An infinite buckled honeycomb sheet of SnC, with a cell of 6.6 bohr and model ions

The sheet has two axes of 6.6 bohr at 120°, and each cell holds Sn at (1/3, 2/3, 0.6) and C at (2/3, 1/3, −0.6), given as two fractions of those axes and a height z in bohr. The atoms are clamped model ions, with Z = 4, r_c = 1.1 for Sn, and Z = 4, r_c = 0.74 for C. They repel as point charges, and attract an electron by −Z[erf(2r/r_c + 2) + erf(2r/r_c − 2)]/2r. Electrons, N = 8 per cell, move in all of three-dimensional space with kinetic energy p²/2 and repulsion 1/r (atomic units). Bound the ground-state energy per cell, e, in the limit of large periodic supercells. Then do the same for a second geometry (checkerboard sheet), with N = 8. That sheet has two perpendicular axes of 5.8 bohr, and each cell holds Sn at (0, 0, 0) and C at (1/2, 1/2, 0), given as two fractions of those axes and a height z in bohr.

Bounds are rounded outwards (lower ones down, upper ones up). Gaps, percentages and bounds on energy differences come from the printed numbers.

From below. Replace the repulsion by erf(r/s)/r with s = 1.6, which is smaller and has a positive Fourier transform. Its energy then lies above its tangent at any reference charge (Onsager). Neutralize each ion by Gaussian clouds ∝ exp(−r²/w²), with the charges Sn 4 (w = 2.3); C 2.3 (w = 1.5) + 1.7 (w = 1.6). The electrons become independent, and a cloud of charge q adds q erf(r/√(w² + s²))/r to its ion's potential, which makes it short-ranged:

r | 0.5 | 1 | 2 | 3 | 4
Sn | 1.1 | −0.049 | −0.60 | −0.17 | −0.043
C | 0.56 | −1.5 | −0.41 | −0.075 | −0.011

The constants per cell are −N/(s√π) = −2.821 for the electrons' self-energy, −5.827 for the clouds', and 1.010 from the leftover repulsions Σqq′ erfc(d/√(w² + w′² + s²))/d between sites at distance d. They come from these pairs, at unrounded d:

pair | d | number per cell | energy
Sn–C | 3.995 | 3 | 0.929
Sn–Sn | 6.600 | 3 | 0.073
C–C | 6.600 | 3 | 0.004
Sn–C | 7.715 | 3 | 0.004
others | – | – | 0.0001

Neumann walls can only lower the levels, so cut space at a centred slab of thickness 13. Outside it the potential exceeds −0.0021, so nothing there lies below the Fermi level, −0.0629. Each screened ion's potential is negative from the walls on, so adding its mirror images lowers the potential inside and makes it periodic. Those bands are certified with 1928 cosine and plane waves, where a Schur complement for the others costs 0.0011, and on 121 k-points, where concavity in k costs 0.013. With both allowances they sum to at least −2.292, and the occupied ones, with all but the farthest waves' part of that complement, are:

band | near k = 0 | sampled range | electrons | energy
1 | −0.620 | −0.620 to −0.554 | 2 | −1.158
2 | −0.197 | −0.336 to −0.196 | 2 | −0.573
3 | −0.077 | −0.239 to −0.077 | 2 | −0.339
4 | −0.077 | −0.133 to −0.063 | 2 | −0.208
The energies total −2.278. Concavity, the farthest waves and rounding take off another 0.014.

From above. Take Bloch orbitals that vanish on the walls (1819 waves, periodic parts frozen around each of 36 k-points). Confining the electric field to the slab can only raise its energy (Thomson), which bounds the electrostatics by an Ewald sum over mirror images, whose cores only repel. The freezing damps exchange at separation r by no more than a factor 1 − (r/18)², and what lies beyond is negative and dropped.

trial state | kinetic | ions and Hartree ≤ | exchange ≤ | e ≤ | time
unpolarized | 3.260 | −8.867 | −2.134 | −7.74 | 11 s

The lower bound depends on the clouds as follows, each with its own s. The sums list the three constants in the order above, and gaps are relative to the trial state's exchange energy.

clouds | s | constants + bands | e ≥ | gap to −7.74, over 2.134 | time
points (w = 0) | 2.3 | −1.962 − 7.850 + 0.169 − 1.481 | −11.13 | 159% | 10 s
Sn 4 (w = 2.3); C 4 (w = 1.5) | 1.6 | −2.821 − 5.888 + 0.986 − 2.209 | −9.94 | 103% | 11 s
Sn 4 (w = 2.3); C 2.3 (w = 1.5) + 1.7 (w = 1.6) | 1.6 | −2.821 − 5.827 + 1.010 − 2.292 | −9.93 | 103% | 11 s

At fixed clouds, s trades two losses, measured here in the best trial state: the dropped repulsion erfc(r/s)/r, mirror images included, and the energy of the density's fluctuations about its mean.

s | dropped repulsion | fluctuations | constants + bands | e ≥
0.72 | 0.173 | 4.28 | −6.269 − 6.640 + 0.619 − 0.542 | −12.84
1.1 | 0.415 | 2.27 | −4.103 − 6.324 + 0.747 − 0.989 | −10.67
1.6 | 0.898 | 1.21 | −2.821 − 5.827 + 1.010 − 2.292 | −9.93
2 | 1.41 | 0.807 | −2.257 − 5.414 + 1.306 − 3.751 | −10.12
2.4 | 2.01 | 0.572 | −1.881 − 5.016 + 1.681 − 5.391 | −10.61

The walls can also be moved in. The spreads are the electrons' uncertified rms z.

slab | potential outside ≥ | e ≥ (Neumann) | spread | e ≤ (Dirichlet) | spread
8 | −0.11 | −10.03 | some at the floor | −7.60 | 1.37
11 | −0.012 | −9.94 | 1.50 | −7.73 | 1.49
13 | −0.0021 | −9.93 | 1.48 | −7.74 | 1.52

So −9.93 ≤ e ≤ −7.74, a gap of 0.274 per electron. Per cell it is 103% of the trial exchange energy and 28% of the upper bound's size. Narrowing the slab to 8 costs 0.10 below and 0.14 above, and there the proved floor outside, which is not sharp, limits the Fermi level. At s = 1.6 the two losses make up 41.0% and 55.3% of the gap, and the band sum's allowances 0.6%, which leaves 3.1% for the rest.

The second sheet. With s = 1.6 and the clouds Sn 4 (w = 2.3); C 4 (w = 1.6), the pair terms include 1.127 from 4 Sn–C at 4.101, 0.130 from 2 Sn–Sn at 5.800, 0.017 from 2 C–C at 5.800 and 0.005 from 2 Sn–Sn at 8.202. In a slab of 12, the floor outside is −0.0019 and the bands fill to −0.0796:

band | parity | near k = 0 | sampled range | electrons | energy
1 | even in z | −0.698 | −0.698 to −0.570 | 2 | −1.276
2 | even in z | −0.165 | −0.430 to −0.165 | 2 | −0.694
3 | even in z | −0.149 | −0.342 to −0.077 | 1.84 | −0.382
4 | odd in z | −0.215 | −0.215 to −0.026 | 1.68 | −0.244
5 | even in z | −0.053 | −0.206 to 0.077 | 0.48 | −0.065
The energies total −2.661. Concavity, the farthest waves and rounding take off another 0.024.

trial state | kinetic | ions and Hartree ≤ | exchange ≤ | e ≤ | time
unpolarized | 3.350 | −8.877 | −2.131 | −7.65 | 20 s

clouds | s | constants + bands | e ≥ | gap to −7.65, over 2.131 | time
points (w = 0) | 2.3 | −1.962 − 7.850 + 0.186 − 1.633 | −11.26 | 169% | 3 s
Sn 4 (w = 2.3); C 4 (w = 1.6) | 1.6 | −2.821 − 5.748 + 1.280 − 2.685 | −9.98 | 109% | 3 s

s | dropped repulsion | fluctuations | constants + bands | e ≥
0.72 | 0.181 | 4.29 | −6.269 − 6.511 + 0.783 − 0.688 | −12.69
1.1 | 0.440 | 2.29 | −4.103 − 6.217 + 0.945 − 1.224 | −10.60
1.6 | 0.974 | 1.23 | −2.821 − 5.748 + 1.280 − 2.685 | −9.98
2 | 1.55 | 0.825 | −2.257 − 5.353 + 1.659 − 4.298 | −10.25
2.4 | 2.25 | 0.591 | −1.881 − 4.970 + 2.138 − 6.132 | −10.85

slab | potential outside ≥ | e ≥ (Neumann) | spread | e ≤ (Dirichlet) | spread
7 | −0.13 | −10.12 | some at the floor | −7.44 | 1.23
10 | −0.012 | −9.99 | 1.36 | −7.64 | 1.39
12 | −0.0019 | −9.98 | 1.34 | −7.65 | 1.43

So −9.98 ≤ e ≤ −7.65, a gap of 0.291 per electron. Per formula unit, the second energy minus the first lies between −2.24 and 2.28, though the upper bounds alone differ by 0.09.